Euler–Rayleigh sums for a confined well in three dimensions

(a) A particle in three dimensions is kept in r < 1, with ψ = 0 at r = 1. It has H = p² − λv, with ħ = 1 and v = 2 − r. Enclose the coupling λ₁ above which it has a negative level. Also bound the next such coupling λ₂ with the same symmetry.
(b) As in (a), with v = 2 − r².
(c) As in (a), with v = 2 − r³.

Bounds are rounded outwards (lower ones down, upper ones up). Gaps and percentages come from the rounded numbers as printed.

(a) The lowest state f is radial. Here ∇²f = f″ + 2f′/r, with weight r². The wall sets f(1) = 0. The regular solution of −∇²f = λvf is Σ(−λ)ᵏfₖ, with f₀ = 1, and each rⁿ in vfₖ puts rⁿ⁺²/((n + 2)(n + 3)) into fₖ₊₁. With cₖ = fₖ(1), Σ(−λ)ᵏcₖ is entire of order ½ and equals Π(1 − λ/λⱼ). Newton's identities give sₖ = Σλⱼ⁻ᵏ, and sₖ^(−1/k) < λ₁ < sₖ₋₁/sₖ.

Order 1:
  f₁ = r²/3 − r³/12
  c₁ = 1/3 − 1/12 = 1/4
  s₁ = c₁ = 1/4
so λ₁ ≥ 4.

Order 2:
  f₂ = r⁴/30 − r⁵/60 + r⁶/504
  c₂ = 1/30 − 1/60 + 1/504 = 47/2520
  s₂ = c₁s₁ − 2c₂ = 1/16 − 47/1260 = 127/5040
so λ₁ ≥ 6.29 and λ₁ ≤ 9.93.

Order 3:
  f₃ = r⁶/630 − r⁷/840 + 13r⁸/45360 − r⁹/45360
  c₃ = 1/630 − 1/840 + 13/45360 − 1/45360 = 1/1512
  s₃ = c₁s₂ − c₂s₁ + 3c₃ = 127/20160 − 47/10080 + 1/504 = 73/20160
so λ₁ ≥ 6.512 and λ₁ ≤ 6.959.

So 6.512 ≤ λ₁ ≤ 6.959, a gap of 6.8% of λ₁ itself. Numerically (uncertified) λ₁ ≈ 6.5484. On the same scale the lower bounds 4.000, 6.290 and 6.512 miss it by 39%, 3.9% and 0.56%, and the upper bounds 9.930 and 6.959 by 52% and 6.3%.

Removing the first term from s₂, which works best, gives λ₂ ≥ (127/5040 − 1/6.959²)^(−1/2) ≥ 14.8, against about 26.5 (uncertified).

(b) Order 1:
  f₁ = r²/3 − r⁴/20
  c₁ = 1/3 − 1/20 = 17/60
  s₁ = c₁ = 17/60
so λ₁ ≥ 3.52.

Order 2:
  f₂ = r⁴/30 − 13r⁶/1260 + r⁸/1440
  c₂ = 1/30 − 13/1260 + 1/1440 = 239/10080
  s₂ = c₁s₁ − 2c₂ = 289/3600 − 239/5040 = 23/700
so λ₁ ≥ 5.51 and λ₁ ≤ 8.63.

Order 3:
  f₃ = r⁶/630 − 17r⁸/22680 + 59r¹⁰/554400 − r¹²/224640
  c₃ = 1/630 − 17/22680 + 59/554400 − 1/224640 = 34831/37065600
  s₃ = c₁s₂ − c₂s₁ + 3c₃ = 391/42000 − 4063/604800 + 34831/12355200 = 36559/6756750
so λ₁ ≥ 5.696 and λ₁ ≤ 6.073.

So 5.696 ≤ λ₁ ≤ 6.073, a gap of 6.6% of λ₁ itself. Numerically (uncertified) λ₁ ≈ 5.7261. On the same scale the lower bounds 3.520, 5.510 and 5.696 miss it by 39%, 3.8% and 0.53%, and the upper bounds 8.630 and 6.073 by 51% and 6.1%.

Removing the first term from s₂, which works best, gives λ₂ ≥ (23/700 − 1/6.073²)^(−1/2) ≥ 13.1, against about 23.6 (uncertified).

(c) Order 1:
  f₁ = r²/3 − r⁵/30
  c₁ = 1/3 − 1/30 = 3/10
  s₁ = c₁ = 3/10
so λ₁ ≥ 3.33.

Order 2:
  f₂ = r⁴/30 − r⁷/140 + r¹⁰/3300
  c₂ = 1/30 − 1/140 + 1/3300 = 51/1925
  s₂ = c₁s₁ − 2c₂ = 9/100 − 102/1925 = 57/1540
so λ₁ ≥ 5.19 and λ₁ ≤ 8.11.

Order 3:
  f₃ = r⁶/630 − r⁹/1890 + 179r¹²/3603600 − r¹⁵/792000
  c₃ = 1/630 − 1/1890 + 179/3603600 − 1/792000 = 34181/30888000
  s₃ = c₁s₂ − c₂s₁ + 3c₃ = 171/15400 − 153/19250 + 34181/10296000 = 93343/14414400
so λ₁ ≥ 5.365 and λ₁ ≤ 5.716.

So 5.365 ≤ λ₁ ≤ 5.716, a gap of 6.5% of λ₁ itself. Numerically (uncertified) λ₁ ≈ 5.3927. On the same scale the lower bounds 3.330, 5.190 and 5.365 miss it by 38%, 3.8% and 0.51%, and the upper bounds 8.110 and 5.716 by 50% and 6.0%.

Removing the first term from s₂, which works best, gives λ₂ ≥ (57/1540 − 1/5.716²)^(−1/2) ≥ 12.4, against about 22.3 (uncertified).